Two-electron density-matrix bounds for phosphaethene (H₂CPH), (10e, 9o)

The model geometry is planar Cs, with these bond lengths in Å: C–P 1.67; C–H1 1.09; C–H2 1.09; P–H3 1.43. Angles: H1–C–P 119°, H2–C–P 125°, H3–P–C 97°. Dihedral: H1–C–P–H3 180°. H is the Coulomb Hamiltonian of 10 electrons in the 9 natural orbitals of a ¹A′ CASSCF/cc-pVDZ solution, with 7 inner orbitals (6 a′, 1 a″) kept full. This finite model is defined by its integrals in double precision, and its lower bounds say nothing about the continuum.

Orbitals (Cs labels; main atomic weights):
1 (a′): mainly s; P 3s 76%
2 (a′): σ(C–H1); H1 1s 37%, C 2p 36%
3 (a′): σ(C–P, P–H3); P 3p 60%, H3 1s 17%
4 (a′): σ(C–P, P–H3); P 3p 36%, C 2p 28%, H3 1s 25%
5 (a″): π(C–P); P 3p 50%, C 2p 49%
6 (a″): π*(C–P); C 2p 50%, P 3p 49%
7 (a′): σ*(C–P, P–H3); P 3p 56%, H3 1s 24%
8 (a′): σ*(C–P, P–H3); P 3p 29%, H3 1s 21%, P 3s 16%
9 (a′): σ*(C–H1); H1 1s 49%, C 2p 31%

The determinant Φ with occupations |222220000⟩ lies at −380.3076 hartree. E is H's lowest singlet eigenvalue, in millihartree (mEh) from there, and −E will be called the correlation energy. How closely does each positivity condition bound E, and what does it forbid?

Energy bounds are rounded outwards (lower ones down, upper ones up). The gaps and percentages that follow come from the printed numbers, and are rounded down where marked ≥.

⟨H⟩ is linear in the one- and two-electron density matrices (the moments), so its minimum under conditions that every state obeys is a lower bound, here certified in interval arithmetic. The minimizing moments are called the optimum. With annihilators a, occupations n = a†a and their total N, ⟨B†B⟩ ≥ 0 for any linear combination B of monomials aa (D), a†a† (Q) or a†a (G). For aaa (T1) or a†aa (T2), the three-electron terms cancel in ⟨B†B + BB†⟩ ≥ 0. The moments are spin-invariant, and obey the sum rules ⟨X(N − 10)⟩ = ⟨XS_z⟩ = 0 for X = 1 or a†a. So the 10 electrons form 15 singlet and 30 triplet pairs, and the 8 holes 10 and 18. The 990 distinct moments fill blocks of these sizes.
operators | A′ | A″
D, Q, spin 0 | 31 | 14
D, Q, spin 1 | 22 | 14
G, spin 0 | 53 | 28
G, spin 1 | 53 | 28
T1, spin 1/2 | 140 | 100
T1, spin 3/2 | 42 | 42
T2, spin 1/2 | 427 | 302
T2, spin 3/2 | 182 | 142

H couples Φ by V = 122 mEh to a function with occupations |222202000⟩ that lies Δ = 490 above it, so those two alone reach about Δ/2 − √(V² + Δ²/4) = −29. Full CI (2,744 ¹A′ functions) gives a state Ψ with the leading weights |222220000⟩ 0.917, |222202000⟩ 0.036, |221120110⟩ 0.0052, |222111100⟩ 0.0042, |202220002⟩ 0.0042, |222020200⟩ 0.0029 and occupations 1.993, 1.980, 1.977, 1.971, 1.908, 0.095, 0.030, 0.026, 0.020. Ψ proves E ≤ −98.045 and is numerically exact, so a lower bound's gap to that is its own slack. Among cheaper upper bounds, CISD (133 functions) gives −92.1, CISDT (563 functions) gives −92.6 and CISDTQ (1,429 functions) gives −97.914.

In the ladder, Pauli caps each spin orbital at one electron. An eigenvalue is the least value of a condition's mean square over B with coefficients of norm 1, and the last column has those below −10⁻⁵ of the next two conditions, at each optimum.
conditions | E ≥ | gap | gap over −E | seconds | eigenvalues
D | −7139 | 7040.955 | 7181% | 0.4 | Q −4.0, G −20
D+Pauli | −4588 | 4489.955 | 4579% | 0.4 | Q −1.0, G −7.8
DQ | −774 | 675.955 | 689% | 0.5 | G −2.6, T1 −0.47
DG | −126.3 | 28.255 | 29% | 0.6 | Q −0.058, T1 −0.054
DQG | −113.07 | 15.025 | 15% | 0.6 | T1 −0.0071, T2 −0.012
DQG+T1 | −103.73 | 5.685 | 5.8% | 1.4 | T2 −0.0049
DQG+T2 | −98.436 | 0.391 | 0.40% | 12 | –
DQG+T1+T2 | −98.436 | 0.391 | 0.40% | 15 | –

D alone lets orbital 2 [σ(C–H1)] hold 4.28 electrons, and Pauli closes 36% of the D gap.

The D+Pauli optimum violates Q, for example on orbitals 1 [mainly s] and 3, 4 [σ(C–P, P–H3)]. Take B₁ = a†₁↑a†₃↑ and B₂ = a†₃↑a†₄↑.
rounded mean of | Ψ | D+Pauli
B₁†B₁ = (1−n₁↑)(1−n₃↑) = 1 − n₁↑ − n₃↑ + n₁↑n₃↑ | 0.000 | 0.072
B₂†B₂ = (1−n₃↑)(1−n₄↑) = 1 − n₃↑ − n₄↑ + n₃↑n₄↑ | 0.000 | −0.085
B₁†B₂ = (1 − n₃↑)a†₄↑a₁↑ | 0.000 | −0.855
The last column's −0.085 for B₂ is already impossible, and the cross term makes it worse. For B = B₁ + B₂, ⟨B†B⟩ = 0.072 − 0.085 − 2×0.855 = −1.723, against 0.000 in Ψ. In all, Q closes 85% of the D+Pauli gap. Imposing this 2×2 block alone gives E ≥ −4492, or 2.5% of the gain from Q. All of Q on these 3 orbitals gives E ≥ −3984, or 16% of that gain.

The DQ optimum violates G, for example on orbitals 5 [π(C–P)] and 6 [π*(C–P)]. For B = a†₅↑a₆↑, B†B = (1−n₅↑)n₆↑ = n₆↑ − n₅↑n₆↑ has the mean 0.044 in Ψ, but −0.390 in that optimum. In all, G closes 98% of the DQ gap. Imposing this inequality alone gives E ≥ −770, or 0.6% of the gain from G. All of G on these 2 orbitals gives E ≥ −764, or 1.5% of that gain.

The DG optimum violates Q, for example on orbitals 3 [σ(C–P, P–H3)], 5 [π(C–P)] and 6 [π*(C–P)]. Take B₁ = a†₆↑a†₆↓, B₂ = a†₅↑a†₅↓ and B₃ = a†₃↑a†₃↓.
rounded mean of | Ψ | DG
B₁†B₁ = (1−n₆↑)(1−n₆↓) = 1 − n₆↑ − n₆↓ + n₆↑n₆↓ | 0.944 | 0.932
B₂†B₂ = (1−n₅↑)(1−n₅↓) = 1 − n₅↑ − n₅↓ + n₅↑n₅↓ | 0.038 | 0.050
B₃†B₃ = (1−n₃↑)(1−n₃↓) = 1 − n₃↑ − n₃↓ + n₃↑n₃↓ | 0.004 | −0.002
B₁†B₂ = a₆↓a₆↑a†₅↑a†₅↓ = a†₅↑a†₅↓a₆↓a₆↑ | −0.187 | −0.202
B₁†B₃ = a₆↓a₆↑a†₃↑a†₃↓ = a†₃↑a†₃↓a₆↓a₆↑ | −0.018 | −0.042
B₂†B₃ = a₅↓a₅↑a†₃↑a†₃↓ = a†₃↑a†₃↓a₅↓a₅↑ | 0.004 | −0.015
The last column's −0.002 for B₃ is already impossible, and the cross terms make it worse. For B = B₁ + 3B₂ + 4B₃, ⟨B†B⟩ = 0.932 + 9×0.050 − 16×0.002 − 6×0.202 − 8×0.042 − 24×0.015 = −0.558, against 0.180 in Ψ. In all, Q closes 47% of the DG gap. Imposing this 3×3 block alone gives E ≥ −125.9, or 3.0% of the gain from Q. All of Q on these 3 orbitals gives E ≥ −125.8, or 3.8% of that gain.

The DQG optimum violates T1, for example on orbitals 2 [σ(C–H1)], 6 [π*(C–P)], 8 [σ*(C–P, P–H3)] and 9 [σ*(C–H1)]. Take B₁ = a₈↑a₆↑a₂↓ and B₂ = a₉↑a₆↑a₂↓ (braces are anticommutators).
rounded mean of | Ψ | DQG
{B₁†, B₁} = n₂↓n₆↑n₈↑ + (1−n₂↓)(1−n₆↑)(1−n₈↑) = 1 − n₂↓ − n₆↑ − n₈↑ + n₂↓n₆↑ + n₂↓n₈↑ + n₆↑n₈↑ | 0.0086 | 0.0060
{B₂†, B₂} = n₂↓n₆↑n₉↑ + (1−n₂↓)(1−n₆↑)(1−n₉↑) | 0.0027 | −0.0004
{B₁†, B₂} = [n₂↓n₆↑ − (1−n₂↓)(1−n₆↑)]a†₈↑a₉↑ = −(1 − n₂↓ − n₆↑)a†₈↑a₉↑ | 0.0023 | 0.0027
The last column's −0.0004 for B₂ is already impossible, and the cross term makes it worse. For B = B₁ − 2B₂, ⟨B†B + BB†⟩ = 0.0060 − 4×0.0004 − 4×0.0027 = −0.0064, against 0.0102 in Ψ. In all, T1 closes 62% of the DQG gap. Imposing this 2×2 block alone gives E ≥ −113.05, or 0.2% of the gain from T1. All of T1 on these 4 orbitals gives E ≥ −112.96, or 1.2% of that gain.

The DQG optimum violates T2, for example on orbitals 3, 4 [σ(C–P, P–H3)], 6 [π*(C–P)] and 7, 8 [σ*(C–P, P–H3)]. Take B₁ = a†₆↓a₇↑a₃↑ and B₂ = a†₆↓a₈↑a₄↑.
rounded mean of | Ψ | DQG
{B₁†, B₁} = n₃↑(1−n₆↓)n₇↑ + (1−n₃↑)n₆↓(1−n₇↑) = n₆↓ − n₃↑n₆↓ + n₃↑n₇↑ − n₆↓n₇↑ | 0.0089 | 0.0053
{B₂†, B₂} = n₄↑(1−n₆↓)n₈↑ + (1−n₄↑)n₆↓(1−n₈↑) | 0.0076 | 0.0023
{B₁†, B₂} = [(1−n₆↓) + n₆↓]a†₃↑a†₇↑a₈↑a₄↑ = a†₃↑a†₇↑a₈↑a₄↑ | −0.0055 | −0.0051
In the last column the cross term's size exceeds the Cauchy–Schwarz limit √(0.0053×0.0023) = 0.0035. For B = B₁ + B₂, ⟨B†B + BB†⟩ = 0.0053 + 0.0023 − 2×0.0051 = −0.0026, against 0.0055 in Ψ. In all, T2 closes 97% of the DQG gap. Imposing this 2×2 block alone gives E ≥ −113.03, or 0.3% of the gain from T2. All of T2 on these 5 orbitals gives E ≥ −112.51, or 3.8% of that gain.

The DQG+T1 optimum violates T2, for example on orbitals 1 [mainly s], 3 [σ(C–P, P–H3)] and 8 [σ*(C–P, P–H3)]. Take B₁ = a†₃↓a₈↓a₁↑ and B₂ = a†₁↓a₈↓a₁↑.
rounded mean of | Ψ | DQG+T1
{B₁†, B₁} = n₁↑(1−n₃↓)n₈↓ + (1−n₁↑)n₃↓(1−n₈↓) = n₃↓ − n₁↑n₃↓ + n₁↑n₈↓ − n₃↓n₈↓ | 0.00681 | 0.00756
{B₂†, B₂} = n₁↑(1−n₁↓)n₈↓ + (1−n₁↑)n₁↓(1−n₈↓) | 0.00157 | 0.00069
{B₁†, B₂} = −[n₁↑n₈↓ − (1−n₁↑)(1−n₈↓)]a†₁↓a₃↓ = (1 − n₁↑ − n₈↓)a†₁↓a₃↓ | 0.00211 | 0.00257
In the last column the cross term's size exceeds the Cauchy–Schwarz limit √(0.00756×0.00069) = 0.00228. For B = B₁ − 3B₂, ⟨B†B + BB†⟩ = 0.00756 + 9×0.00069 − 6×0.00257 = −0.00165, against 0.00828 in Ψ. In all, T2 closes 93% of the DQG+T1 gap. Imposing this 2×2 block alone gains next to nothing. All of T2 on these 3 orbitals gives E ≥ −103.68, or 0.9% of the gain from T2.

The optima's moments, here and above, are uncertified. In this selection, n with no arrow counts both spins, and S is an orbital's spin.
rounded mean of | Ψ | DQG+T1+T2 | DQG+T1 | DQG | DQ
n₁ | 1.993 | 1.993 | 1.991 | 1.984 | 1.768
n₂ | 1.980 | 1.980 | 1.978 | 1.976 | 1.088
n₃ | 1.977 | 1.977 | 1.973 | 1.970 | 1.164
n₄ | 1.971 | 1.971 | 1.968 | 1.967 | 1.197
n₅ | 1.908 | 1.908 | 1.904 | 1.895 | 1.208
n₆ | 0.095 | 0.096 | 0.103 | 0.121 | 0.919
n₇ | 0.030 | 0.031 | 0.034 | 0.035 | 0.902
n₈ | 0.026 | 0.026 | 0.028 | 0.028 | 0.819
n₉ | 0.020 | 0.020 | 0.021 | 0.024 | 0.934
a†₆↑a†₆↓a₅↓a₅↑ | −0.187 | −0.187 | −0.190 | −0.195 | −0.478
a†₉↑a†₉↓a₂↓a₂↑ | −0.067 | −0.067 | −0.066 | −0.071 | −0.036
a†₇↑a†₇↓a₄↓a₄↑ | −0.056 | −0.056 | −0.060 | −0.064 | −0.049
S₅·S₆ | −0.008 | −0.008 | −0.008 | −0.007 | 0.578
S₇·S₈ | −0.005 | −0.005 | −0.004 | −0.001 | 0.193

So −98.436 ≤ E ≤ −98.045. CISD provably holds at least 92.1/113.07 ≥ 81.4% of the correlation energy by DQG, and 92.1/98.436 ≥ 93.5% by DQG+T1+T2.